Ground-state conditions that use the Hamiltonian: one B=C bond and two empty orbitals of the cation [B+]=C with its B–C bond stretched to 1.75 Å

The cation CH₂B⁺ (SMILES [B+]=C), with its B–C bond stretched from 1.34 to 1.75 Å. It lies in the yz plane. We keep 4 electrons in 6 localized RHF/def2-SVP orbitals, and freeze the other 8. Filled in the mean field: 1 = σ(B–C), 2 = πx(B–C). Empty: 3 = πx*(B–C), 4 = py(B), 5 = sp(B), 6 = σ*(B–C).

H = Σ h_pq E_pq + ½ Σ (pq|rs)(E_pq E_rs − δ_qr E_ps), where E_pq = a_p†a_q + b_p†b_q, and a and b annihilate up and down electrons. Our bounds are for this finite model, defined by these rounded integrals, with h_pq = h_qp, (pq|rs) = (qp|rs) = (rs|pq) and all others zero. All energies are in millihartree.
h11 = −2222, h22 = −1747, h33 = −1615, h44 = −1670, h55 = −1642, h66 = −1650, h15 = 127, h16 = 45, h23 = 5, h56 = −126
(11|11) = 526, (11|22) = 416, (11|33) = 412, (11|44) = 422, (11|55) = 400, (11|66) = 511, (22|22) = 390, (22|33) = 400, (22|44) = 351, (22|55) = 341, (22|66) = 428, (33|33) = 432, (33|44) = 347, (33|55) = 343, (33|66) = 455, (44|44) = 485, (44|55) = 447, (44|66) = 373, (55|55) = 546, (55|66) = 342, (66|66) = 589
(12|12) = 57, (13|13) = 29, (14|14) = 58, (15|15) = 53, (16|16) = 124, (23|23) = 137, (24|24) = 13, (25|25) = 15, (26|26) = 30, (34|34) = 13, (35|35) = 18, (36|36) = 39, (45|45) = 33, (46|46) = 36, (56|56) = 12
(11|15) = −66, (11|16) = −8, (11|23) = 13, (11|56) = −30, (22|15) = −30, (22|16) = −12, (22|23) = −13, (22|56) = −14, (33|15) = −22, (33|16) = −34, (33|23) = −41, (33|56) = −11, (44|15) = −1, (44|16) = 81, (44|23) = 87, (44|56) = −10, (55|15) = 36, (55|16) = 77, (55|23) = 104, (55|56) = −2, (66|15) = −60, (66|16) = −92, (66|23) = −66, (66|56) = −26
(12|13) = 19, (12|25) = 1, (12|26) = 12, (12|35) = 10, (12|36) = 43, (13|25) = 7, (13|26) = 28, (13|35) = 12, (13|36) = 9, (14|45) = 17, (14|46) = 45, (15|16) = 11, (15|23) = 22, (15|56) = 20, (16|23) = 105, (16|56) = −5, (23|56) = 2, (24|34) = 12, (25|26) = 4, (25|35) = 15, (25|36) = 3, (26|35) = 8, (26|36) = 2, (35|36) = 7, (45|46) = 12

We want to raise a lower bound on the energy E of the lowest singlet by using that it is an eigenstate, and not just any state. The variational 2-RDM (two-electron reduced density matrix) lower bound, or bootstrap, is a semidefinite program. Its unknowns are the one- and two-body moments (expectation values), and it minimizes ⟨H⟩ under conditions that the true state meets. The moments that it finds, the minimizer, need not be those of any state. They can be taken real, and averaged over spin rotations and the changes of orbitals' signs that leave H unchanged. They obey the sum rules ⟨N⟩ = 4, ⟨E_pq N⟩ = 4⟨E_pq⟩ and ⟨S²⟩ = 0, with ⟨b_p†a_q S₊⟩ = 0 since S₊ = Σ a_p†b_p annihilates a singlet. The usual conditions are ⟨O†O⟩ ≥ 0 for every O that removes two electrons (the P condition), adds two (Q) or moves one (G), and each splits into a singlet and a triplet block by the spin of O. We first tried the removal, attachment and spin-flip conditions below on top of P, Q and G, with thresholds just under the exact ones, but together they closed under 1% of the gap. So, to give them more to do, we start with Q alone. At each step we try further conditions, going on to larger ones, up to a limit, if none gains much. We shortlist them by their results, and from that list keep the cheapest that gains at least nine tenths as much as the best.

For orbital 1, say, n1 = E11, m1 = 2 − n1, q1 = n1 − 1, S1 is its spin, and s1 and d1 project on single and double occupation. A configuration lists the number of electrons in each orbital. The upper bound comes from a trial state, here the lowest singlet eigenvector, at −5632.547. Its main configurations, with their weights rounded down, are 210010 66.7%, 210001 15.0%, 201010 12.8%, 110020 1.1%, 201001 1.1%, 110011 0.83%. Numbers are computed in floating point unless they are called proved. Proved bounds are rounded outwards. Unproved energies and gains can be off by 1 in their last digit, as we round them so that they add up. Working uses the printed numbers, an expectation value given without working uses the unrounded moments, and a 0 may be a small number rounded.

If O takes the state into sectors whose energies are all at least E + Δ, then ⟨O†[H, O]⟩ ≥ Δ⟨O†O⟩. With O a combination of single annihilators (removal) or creators (attachment), this is a matrix condition on the two-body moments, as in the extended Koopmans theorem. For spin flips, O is a combination of the a_p†b_q, and we add the same inequality for O†, which cancels the three-body terms.

We need proved thresholds Δ. The trial state proves E ≤ −5632.546, and P, Q and G prove these bounds on the neighbouring sectors, all rounded outwards.
Removing an electron gives a doublet, at least −5008.987. So removal energies are at least −5008.987 − (−5632.546) ≥ 623.
Adding an electron gives a doublet, at least −5961.277. So attachment energies are at least −5961.277 − (−5632.546) ≥ −329.
Flipping a spin gives a triplet, at least −5672.732. So spin-flip energies are at least −5672.732 − (−5632.546) ≥ −41.

Step 1. Q alone gives −8649.017, which leaves a gap of 3016.470. We show a few of the moments, rounded, in units of 10⁻³. We mostly pick ones that differ a lot from the trial state's, or that a test below depends on.
moment | meaning | trial state | minimizer
n4 | electrons in py(B) | 12 | 1990
s5 | sp(B) singly occupied | 818 | 3682
n3n4 | electrons in πx*(B–C) times electrons in py(B) | 2 | 3944
q5n6 | excess electrons in sp(B) times electrons in σ*(B–C) | −165 | 14010
S5·S6 | spin correlation of sp(B) and σ*(B–C) | −3 | −2419
E51 | an electron from σ(B–C) to sp(B) | −110 | −939
E61 | an electron from σ(B–C) to σ*(B–C) | −56 | 1149
Against the trial state, the minimizer changes the terms of H that move no electrons by −1733.90. Among the others, it saves most on moving an electron from σ(B–C) to σ*(B–C) (−1022.55), then an electron from σ(B–C) to sp(B) (−433.62).

The largest Δ at which each condition holds in the trial state is 647 for removal, −241 for attachment and −23 for spin flips, and in the minimizer 433, 250 and −2. That leaves out the eigenvectors of the right-hand side's matrix with eigenvalues under 0.0001.

At each step we search separately for broken removal, attachment and spin-flip inequalities, and reserve up to two numbered tests for them in this step, and up to one in each later step, even if other kinds of test promise more. To find the other numbered tests, we scan thousands of simple inequalities at the minimizer, and pick a few that it breaks, favouring short ones with a large estimated gain.

(1) This tests the energy of removing an electron from py(B), with O = b4. We write out the commutator's largest terms, with the moments as plain numbers, and add the others last.
⟨O†[H, O]⟩ = ⟨−215.25 n4q5 − 170.25 n3n4 − 177.5 n4n6 − 485 d4 − 172.25 q2n4 + 196.5 m1n4 − 81 E61n4 + …⟩ = −215.25(−5.4223) − 170.25(3.9436) − 177.5(−3.1592) − 485(1.0026) − 172.25(1.9776) + 196.5(1.3345) − 81(2.2977) + 138.85 ≈ 444.57
⟨O†O⟩ = ⟨½ n4⟩ = 0.9948
With Δ = 623, ⟨O†[H, O]⟩ − Δ⟨O†O⟩ = 444.57 − 623(0.9948) ≈ −175.19, which is impossible. The trial state gives 3.72.

(2) An orbital that is empty or doubly occupied acts as a spin ½ (Anderson's pseudospin), which adding a pair flips. W = ¼[(n5 − 1)(n6 − 1) + (E56² + E65²)] is a product of the pseudospins of sp(B) and σ*(B–C). It is ¼ or −¾ if neither is singly occupied, and otherwise 0. So W ≤ ¼(1 − s5).
⟨¼(1 − s5) − W⟩ = ⟨¼ + ¼ q5 − ¼ s5 − ¼ q5n6 − ½ E65²⟩ = 250 + ¼(−2710) − ¼(3682) − ¼(14010) − ½(−108) = −4796.5, which is impossible. The trial state gives 52.

Erdahl's T1 condition is ⟨O†O + OO†⟩ ≥ 0 for any sum O of products of three annihilators. The three-body terms cancel. Three sets in braces give the orbitals for each of O's three factors.
A condition's cost is its number of Lagrange multipliers: one for an equation or inequality, and r(r + 1)/2 for each spin block with r rows, which makes 2034 for P, Q and G. Its least eigenvalue is that of its matrix at the current minimizer, in the moments' units, with a row for each distinct product of operators. Its gain is the rise in the bound when we add it and solve again.
To search for good orbitals for a type of condition, we estimate the gains of many choices, solve with up to three of the most promising, and list the best. Other candidates may just take the orbitals of a numbered test. In all we solve with 11 conditions, and list 10.
condition | cost | least eigenvalue | gain
(1) alone | 1 | – | 112.189
attachment energies ≥ −329 | 21 | – | 0.000
removal energies ≥ 623 | 21 | – | 213.886
(2) for every choice of orbitals | 30 | – | 598.365
T1 on {5}{4,5}{2,3,5} | 31 | −2700 | 971.512
triplet P | 120 | −998 | 1729.532
singlet P | 231 | −2977 | 2192.269
spin-flip energies ≥ −41 | 666 | – | 0.000
triplet G | 666 | −5955 | 2272.260
singlet G | 666 | −11896 | 2936.564
We keep singlet G, and the gap falls to 79.906.

Step 2.
moment | meaning | trial state | minimizer
S2·S4 | spin correlation of πx(B–C) and py(B) | 0 | −71
S2·S5 | spin correlation of πx(B–C) and sp(B) | −510 | −310
S5·S6 | spin correlation of sp(B) and σ*(B–C) | −3 | −186
E32² | a pair from πx(B–C) to πx*(B–C) | 0 | −423
E41E54 | electrons from σ(B–C) to py(B) and from py(B) to sp(B) | 2 | 67

(3) This tests the energy of flipping a spin in py(B), with O = a4†b4.
⟨[O†, [H, O]]⟩ = ⟨−(136/3) E41E54 + (104/3) S2·S4 − 120 E41E64 − 60 E61n4 − 32 E45E64 − 16 E65n4 + (104/3) S3·S4 + …⟩ = −(136/3)(0.0671) + (104/3)(−0.0706) − 120(0.017) − 60(−0.0319) − 32(0.0404) − 16(−0.0683) + (104/3)(0.0229) + 1.21 ≈ −3.81
⟨O†O + OO†⟩ = ⟨n4 − 2 d4⟩ = 0.0584
With Δ = −41, ⟨[O†, [H, O]]⟩ − Δ⟨O†O + OO†⟩ = −3.81 + 41(0.0584) ≈ −1.42, which is impossible. The trial state gives 0.

(4) W = ¼[(n2 − 1)(n3 − 1) − (E23² + E32²)] is a product of the pseudospins of πx(B–C) and πx*(B–C). It is ¼ or −¾ if neither is singly occupied, and otherwise 0. So W ≤ ¼(1 − s2).
⟨¼(1 − s2) − W⟩ = ⟨¼ + ¼ q2 − ¼ s2 − ¼ q2n3 + ½ E32²⟩ = 250 + ¼(−246) − ¼(700) − ¼(−83) + ½(−423) ≈ −177, which is impossible. The trial state gives 38. Mixing in 177/215 ≈ 82% of the trial state would repair it, so alone it can close at most that much of the gap.

The stability condition is ⟨[O†, [H, O]]⟩ ≥ 0 for every combination O of the E_pq, which keeps N and S and so can't lower the energy.
condition | cost | least eigenvalue | gain
(4) alone | 1 | – | 1.258
(3) alone | 1 | – | 0.028
removal energies ≥ 623 | 21 | – | 0.000
attachment energies ≥ −329 | 21 | – | 0.000
T1 on {1,3}{2,3}{2,3} | 22 | −209 | 6.059
triplet P | 120 | −25 | 12.166
singlet P | 231 | −297 | 50.373
spin-flip energies ≥ −41 | 666 | – | 1.653
triplet G | 666 | −128 | 15.750
stability condition | 666 | – | 0.000
The last addition has cut the gain of removal energies ≥ 623 from 213.886 to 0.000. We keep singlet P, and the gap falls to 29.533.

Step 3.
moment | meaning | trial state | minimizer
d4 | py(B) doubly occupied | 6 | 31
s2 | πx(B–C) singly occupied | 850 | 722
S5·S6 | spin correlation of sp(B) and σ*(B–C) | −3 | −67
E65 | an electron from sp(B) to σ*(B–C) | 366 | 437
E31E62 | electrons from σ(B–C) to πx*(B–C) and from πx(B–C) to σ*(B–C) | 16 | −38

(5) An odd number of electrons in sp(B) and σ*(B–C) leaves a net spin. With Y = q5 + n6 and T = 2 S4 − S5 − S6, Y + 2Tz is odd, so its square is at least 1, and averaging over rotations gives 3Y² + 4T² ≥ 3.
⟨Y²⟩ = ⟨1 + n6 − s5 + 2 d6 + 2 q5n6⟩ = 1000 + 275 − 758 + 2(22) + 2(−238) = 85
⟨T²⟩ = ⟨3 s4 + ¾ s5 + ¾ s6 − 4 S4·S5 − 4 S4·S6 + 2 S5·S6⟩ = 3(−21) + ¾(758) + ¾(231) − 4(3) − 4(10) + 2(−67) ≈ 493
⟨3Y² + 4T² − 3⟩ = 3(85) + 4(493) − 3000 = −773, which is impossible. The trial state gives 119.

We can ask that a few orbitals have a positive reduced density matrix, with only the electron numbers and spins that the other orbitals can complete. Its higher moments are new unknowns, shared with any other condition on those orbitals. A density matrix has a row for each allowed state. Higher moments are chosen to make the least eigenvalue as large as possible, even where kept conditions share them.
We solve with 10 conditions, and list 8.
condition | cost | least eigenvalue | gain
attachment energies ≥ −329 | 21 | – | 0.000
removal energies ≥ 623 | 21 | – | 0.000
(5) for every choice of orbitals | 60 | – | 2.528
T1 on {2,3}{2,3}{1,5,6} | 84 | −28 | 3.457
density matrix of {4,5,6} | 91 | −2.3 | 3.308
triplet P | 120 | −37 | 7.840
spin-flip energies ≥ −41 | 666 | – | 0.320
triplet G | 666 | −30 | 8.493
We keep triplet P, and the gap falls to 21.693.

Step 4.
moment | meaning | trial state | minimizer
d4 | py(B) doubly occupied | 6 | 19
n6 | electrons in σ*(B–C) | 189 | 263
S4·S6 | spin correlation of py(B) and σ*(B–C) | 0 | 6
S5·S6 | spin correlation of sp(B) and σ*(B–C) | −3 | −50
E65 | an electron from sp(B) to σ*(B–C) | 366 | 421
Against the trial state, the minimizer changes the terms of H that move no electrons by +34.38. Among the others, it saves most on moving an electron from sp(B) to σ*(B–C) (−23.42), then two electrons from σ(B–C) and πx(B–C) to πx*(B–C) and σ*(B–C) (−20.92).

(6) The spin of σ*(B–C) can couple to py(B) only while that holds one electron, and S4·S6 is −¾ in a singlet and ¼ in a triplet. So S4·S6 ≤ ¼ s4.
⟨¼ s4 − S4·S6⟩ = ¼(−8) − 6 = −8, which is impossible. The trial state gives 0.

(7) The spin of py(B) can't pair fully with σ(B–C) and πx(B–C) at once. They have spin j ≤ 1, and its product with a spin ½ is at least −(j + 1)/2. So S4·(S1 + S2) ≥ −s4.
⟨s4 + S1·S4 + S2·S4⟩ = −8 + (−2) + 1 = −9, which is impossible. The trial state gives 0.

condition | cost | least eigenvalue | gain
density matrix of {4,6} | 15 | −3.9 | 0.468
removal energies ≥ 623 | 21 | – | 0.000
attachment energies ≥ −329 | 21 | – | 0.000
(6) for every choice of orbitals | 30 | – | 0.554
T1 on {5}{2,3}{1,5,6} | 65 | −35 | 2.043
density matrix of {1,2,4} | 91 | −0.59 | 0.549
triplet G | 666 | −46 | 7.820
spin-flip energies ≥ −41 | 666 | – | 0.000
We keep triplet G, and the gap falls to 13.873.

Step 5. The unit is now 10⁻⁴.
moment | meaning | trial state | minimizer
d4 | py(B) doubly occupied | 60 | 162
s2 | πx(B–C) singly occupied | 8496 | 7486
S2·S4 | spin correlation of πx(B–C) and py(B) | 0 | −38
S5·S6 | spin correlation of sp(B) and σ*(B–C) | −28 | −433
E65 | an electron from sp(B) to σ*(B–C) | 3662 | 4021

(8) W = 3 S2·S4 + 2 S3·S4 vanishes unless py(B) has an unpaired electron. If only orbital 2 has one too, W ≥ −9/4, and if only 3 has, W ≥ −3/2. If both have, W is 5/4 in the quartet and −5/4 ± ½√7 in the doublets. So, rounding down, W ≥ −(21/8) s4.
⟨(21/8) s4 + 3 S2·S4 + 2 S3·S4⟩ = (21/8)(20) + 3(−38) + 2(−18) = −97.5, which is impossible. The trial state gives 0.

T2 is like T1, but for products of a creator followed by two annihilators. T2′ extends T2 by letting each of its two squares add its own single annihilators, on any of the same orbitals, to O. Braces limit O to some orbitals.
We solve with 22 conditions, and list 12. From a long list like this one we also drop some at random, but never the best of all.
condition | cost | least eigenvalue | gain
(8) alone | 1 | – | 0.243
removal energies ≥ 623 | 21 | – | 0.000
attachment energies ≥ −329 | 21 | – | 0.000
T1 on {5}{2,3}{1,5,6} | 65 | 22 | 0.000
T2′ on {4,6} | 81 | −33 | 0.258
density matrix of {2,3,4} | 91 | −3.4 | 0.525
density matrices of {1,5,6} and {2,3,4} | 182 | −13 | 4.400
T2′ on {1,5}†{1,5}{5,6} | 231 | −93 | 1.100
density matrices of {1,4,6}, {1,5,6} and {2,3,4} | 273 | −13 | 4.852
T2′ on {1,5,6}†{1,6}{5,6} | 423 | −80 | 1.973
T1 on {2,3}{1,2,3,5}{1,2,3,6} | 451 | −76 | 0.874
spin-flip energies ≥ −41 | 666 | – | 0.000
We keep the density matrices of {1,5,6} and {2,3,4}, and the gap falls to 9.473.

How much does the threshold matter? The least removal energy, from the sectors' lowest eigenvalues, is 626.7. We impose the removal condition with several thresholds, valid or not.
Δ | bound at the start | with our other additions
573 | −8485.912 | −5642.020
623 | −8435.131 | −5642.020
652 | −8409.507 | −5642.020
697 | −8374.196 | −5634.356
747 | −8340.127 | −5584.375
From Δ = 747 on, a result lies above the trial state's −5632.547. So a threshold that is only guessed can give a false bound.

Our five additions cost 1865. Leaving out each addition in turn would lose 107.274, 16.894, 2.677, 6.992 and 4.400. For comparison, P, Q and G leave 13.873 alone, or 1.041 with all of T2′.

For the conditions that we kept, the Lagrange multipliers write H as a constant plus terms with nonnegative expectation values (a sum-of-squares certificate, too long to print). Rounding them and the trial state, checking in exact arithmetic and rounding the result outwards proves −5642.020 ≤ E ≤ −5632.546.
Evaluating the certificate in the trial state shows where the remaining gap is, rounded so as to add up: 0.394 in Q, 3.125 in singlet G, 1.943 in singlet P, 0.341 in triplet P, 1.943 in triplet G and 1.727 in the density matrices of {1,5,6} and {2,3,4}.